A lower bound worked in full for NBr₂ with N–Br1 at 3.7 Å, (3e, 3o)

The model geometry is C2v, with these bond lengths in Å: each N–Br 1.85. Angle: Br1–N–Br2 113°. From there N–Br1 is set to 3.7 Å, the pieces moving rigidly. H is the Coulomb Hamiltonian of 3 electrons in the 3 natural orbitals of a ²A″ CASSCF/cc-pVDZ solution, with 37 inner orbitals (27 a′, 10 a″) kept full.

Orbitals (Cs labels; main atomic weights):
1 (a′): σ(N–Br1); Br1 4p 50%, N 2p 47%
2 (a″): N 2pπ
3 (a′): σ*(N–Br1); Br1 4p 50%, N 2p 48%

With E_pq = Σ_σ a†_pσ a_qσ, and leaving out the constant energy of the nuclei and inner orbitals, H = Σ h_pq E_pq + ½ Σ (pq|rs)(E_pq E_rs − δ_qr E_ps). The integrals below, rounded to whole millihartrees (mEh), define this finite model, whose lower bounds say nothing about the continuum. Those not related to them by permutation symmetry are zero.
h₁₁ = −1044, h₂₂ = −1272, h₃₃ = −1032, h₁₃ = −238
(11|11) = 355, (22|22) = 671, (33|33) = 365, (11|22) = 371, (11|33) = 360, (22|33) = 378
(12|12) = 16, (13|13) = 212, (23|23) = 17
(11|13) = 48, (12|23) = 17, (13|22) = 230, (13|33) = 51

Enclose its lowest doublet energy E by a trial state and a certificate short enough to check.

Energy bounds are rounded outwards (lower ones down, upper ones up), and floors on eigenvalues and the certificate's constant are rounded down. Gaps come from the printed energies.

The determinant Φ with occupations |210⟩ has E₀ = 2h₁₁ + h₂₂ + (11|11) + 2(11|22) − (12|12) = −2279. These orthogonal functions have its spin:
E₃₁²Φ/2, with coupling to Φ (13|13) = 212, lies −2h₁₁ + 2h₃₃ − (11|11) + (33|33) − 2(11|22) + 2(22|33) + (12|12) − (23|23) = 47 above it
E₃₂E₂₁Φ, with squared norm 2 and coupling to Φ h₁₃ + (11|13) + (12|23) + (13|22) = 57
On Φ and these, H − E₀ has the lower triangle [0; 212, 47; 57, 9, −114]. The coefficients 1, −0.87, −0.18 give E ≤ −2279 − 354.7005/1.8217 ≤ −2473.70. Full CI, which is numerically exact, gives E ≤ −2485.686, so the correlation energy E₀ − E is 206.686 mEh.

On 3 electrons, H is a sum over pairs of K = (h + h′)/2 + v, where h and h′ act on the pair's two electrons and v is their repulsion. A doublet has on average 1.5 singlet and 1.5 triplet pairs. Each costs at least K's lowest eigenvalue for its spin (the D condition). The normalized pair 11 has 2×(−1044)/2 + 355 = −689.0, and 12 has (−1044 − 1272)/2 + 371 ± 16. Here are K's blocks, as rounded lower triangles, each with a floor on its eigenvalues that was proved by exact elimination.
Singlet 11, 13, 22, 33: [−689.0; −100.4, −466.0; 16.0, 24.0, −601.0; 212.0, −96.2, 17.0, −667.0] ≥ −890.5
Singlet 12, 23: [−771.0; 128.0, −757.0] ≥ −892.2
Triplet 12, 23: [−803.0; −94.0, −791.0] ≥ −891.2
Triplet 13: −890.0
So E ≥ −1.5×892.2 − 1.5×891.2 = −2675.1, a gap of 92% of the correlation energy.

Holes give the Q condition. The full shell has the Fock elements F₁₁ = −1044 + 355 + 2×371 − 16 + 2×360 − 212 = 545, F₂₂ = −1272 + 671 + 2×371 − 16 + 2×378 − 17 = 864, F₃₃ = −1032 + 365 + 2×360 − 212 + 2×378 − 17 = 580 and F₁₃ = 304, and the energy tr(h + F) = −1359. Its 3 holes have −F for h and the same repulsion, and form 1.5 singlet and 1.5 triplet pairs.
Singlet 11, 13, 22, 33: [−190.0; −147.1, 9.5; 16.0, 24.0, −193.0; 212.0, −142.8, 17.0, −215.0] ≥ −415.0
Singlet 12, 23: [−317.5; 95.0, −327.0] ≥ −417.4
Triplet 12, 23: [−349.5; −61.0, −361.0] ≥ −416.6
Triplet 13: −414.5
So E ≥ −1359 − 1.5×417.4 − 1.5×416.6 = −2610.0, a gap of 60%.

Subtracting squares first does better. Let γ_pq = ⟨E_pq⟩ and Γ_pq,rs = Σ_στ ⟨a†_pσ a†_qτ a_sτ a_rσ⟩ = Γ_qp,sr = Γ_rs,pq in a real state, so that ⟨H⟩ = Σ h_pq γ_pq + ½ Σ (pr|qs) Γ_pq,rs. ‖B‖² is ⟨B†B⟩ summed over any spin components, and P†_pq = a†_p↑a†_q↓ + a†_q↑a†_p↓ (one term if p = q).
s₁ = ‖P†₁₁ − 0.94P†₁₃ + 0.88P†₃₃‖² = 3.5416 − 1.8836γ₁₁ − 1.658γ₃₃ + 3.5344γ₁₃ + 0.5Γ₁₁,₁₁ + 0.8836Γ₁₃,₁₃ + 0.8836Γ₁₃,₃₁ + 0.3872Γ₃₃,₃₃ − 1.88Γ₁₁,₁₃ + 0.88Γ₁₁,₃₃ − 1.6544Γ₁₃,₃₃

In ⟨H⟩ − 106.4s₁, these coefficients change:
constant: −3.5416×106.4 ≥ −376.83
γ₁₁: −1044 + 1.8836×106.4 ≈ −843.58
γ₃₃: −1032 + 1.658×106.4 ≈ −855.59
γ₁₃: −476 − 3.5344×106.4 ≈ −852.06
Γ₁₁,₁₁: 177.5 − 0.5×106.4 = 124.3
Γ₁₃,₁₃: 360 − 0.8836×106.4 ≈ 265.98
Γ₁₃,₃₁: 212 − 0.8836×106.4 ≈ 117.98
Γ₃₃,₃₃: 182.5 − 0.3872×106.4 ≈ 141.3
Γ₁₁,₁₃: 96 + 1.88×106.4 ≈ 296.03
Γ₁₁,₃₃: 212 − 0.88×106.4 ≈ 118.37
Γ₁₃,₃₃: 102 + 1.6544×106.4 ≈ 278.03
Sharing each, unrounded, among its equal moments gives new integrals, and a new K.
Singlet 11, 13, 22, 33: [−594.98; −91.92, −465.62; 16.00, 24.04, −601.00; 118.37, −104.65, 17.00, −572.98] ≥ −702.91
Singlet 12, 23: [−670.79; 33.98, −668.79] ≥ −703.80
Triplet 12, 23: [−702.79; 0.02, −702.79] ≥ −702.81
Triplet 13: at least −701.59
So E ≥ −376.83 − 1.5×703.80 − 1.5×702.81 ≥ −2486.75, a gap of 0.51%, and with the short trial state −2486.75 ≤ E ≤ −2473.70.

What each square buys, with the weights optimized afresh each time:
square | E ≥ with those up to it | E ≥ with all but it
s₁ | −2486.8 | −2675.1

A semidefinite program over all squares of aa, a†a† and a†a (DQG) certifies −2485.705 (a gap of 0.0092%, in 0.02 s). Adding T1 and T2′, the sums of two squares of cubic operators whose three-electron terms cancel, gives −2485.687 (exact but for rounding).